A renormalized lower bound for the spin-1 Heisenberg chain with single-ion anisotropy

Each site n ∈ ℤ has a spin Sₙ of length 1 (ħ = 1), and

H = Σₙ [Sₙ·Sₙ₊₁ − 0.5 (Sᶻₙ)²].

Bound the ground-state energy per site, e, by consistent marginals that a matrix-product tensor compresses.

Bounds are rounded outwards (lower ones down, upper ones up). Gaps come from the printed numbers.

Turning every second spin by π about y makes the summand −SˣₙSˣₙ₊₁ + SʸₙSʸₙ₊₁ − SᶻₙSᶻₙ₊₁ − 0.5 (Sᶻₙ)², and all below is in that frame. Take the matrix-product state with A(+) = [[2, 0], [0, 0]], A(0) = [[0, 1], [1, 0]] and A(−) = [[0, 0], [0, 1]]. On the entries 11, 12, 22 of a symmetric M, its transfer map M → ΣAMAᵀ is [[4, 0, 1], [0, 1, 0], [1, 0, 1]], with leading eigenvalue (5 + √13)/2 ≈ 4.30. Contracting with the fixed point [[0.768, 0], [0, 0.232]] (shown rounded) on both sides gives ⟨SˣₙSˣₙ₊₁⟩ = 0.2624, ⟨SʸₙSʸₙ₊₁⟩ = −0.2624, ⟨SᶻₙSᶻₙ₊₁⟩ = 0.7962 and ⟨(Sᶻₙ)²⟩ = 0.8711, so e ≤ −1.756. Bond dimension χ = 48 gives e ≤ −1.776. The best product state found has −1.500, which puts the correlation energy at about 0.276. Gaps to −1.776, in brackets below, are fractions of that.

Minimizing the energy over density matrices of a window whose left and right marginals agree gives e ≥ −2.351 on 2 sites (208%), −1.869 on 3 (34%), −1.862 on 4 (31%) and −1.807 on 5 (11%), the last in 1 s.

Beyond four sites, keep only ω = (1⊗W⊗1)ρ(1⊗W⊗1)ᵀ, of side 9χ², where W sends the inner spins to the product of their matrices: ++ → [[4, 0], [0, 0]], +0 → [[0, 2], [0, 0]], +− → [[0, 0], [0, 0]], 0+ → [[0, 0], [2, 0]], 00 → [[1, 0], [0, 1]], 0− → [[0, 1], [0, 0]], −+ → [[0, 0], [0, 0]], −0 → [[0, 0], [1, 0]], −− → [[0, 0], [0, 1]], and so on. If R and L multiply in one more spin's matrix on the right and on the left, the next length's ω′ ⪰ 0 has tr_right ω′ = (1⊗R)ω(1⊗R)ᵀ and tr_left ω′ = (L⊗1)ω(L⊗1)ᵀ. The state is also averaged over the rotation by π about z and the rotation by π about x, which the four-site ρ must respect. The true state meets all these conditions whatever the tensor, so each entry below is a lower bound on e. A column ends when it stalls, closes the gap or grows costly.

sites | side of ρ | the tensor above | a χ = 3 tensor with energy −1.770
6 | 729 | −1.806 (11%), 0.2 s | −1.805 (11%), 2 s
8 | 6561 | −1.798 (8.0%), 0.2 s | −1.794 (6.5%), 3 s
12 | 3¹² | −1.796 (7.2%), 0.3 s | −1.792 (5.8%), 7 s
16 | 3¹⁶ | −1.796 (7.2%), 0.5 s | −1.792 (5.8%), 14 s

Compression leaves a gap of 0.016 at best in this table, 1.9 times smaller than the 0.031 of five full sites. A random χ = 2 tensor gives −1.821 (16%) on 12 sites. Altogether −1.792 ≤ e ≤ −1.776. The lower bound comes from the table's entry for 16 sites and χ = 3, and the upper from the state with χ = 48, by separate certificates that are not printed.

uncertified mean, in the turned frame | optimum on 16 sites, χ = 3 | a trial state of large χ
SˣₙSˣₙ₊₁ | 0.3468 | 0.3109
SʸₙSʸₙ₊₁ | −0.3468 | −0.3109
SᶻₙSᶻₙ₊₁ | 0.6929 | 0.7363
(Sᶻₙ)² | 0.8094 | 0.8371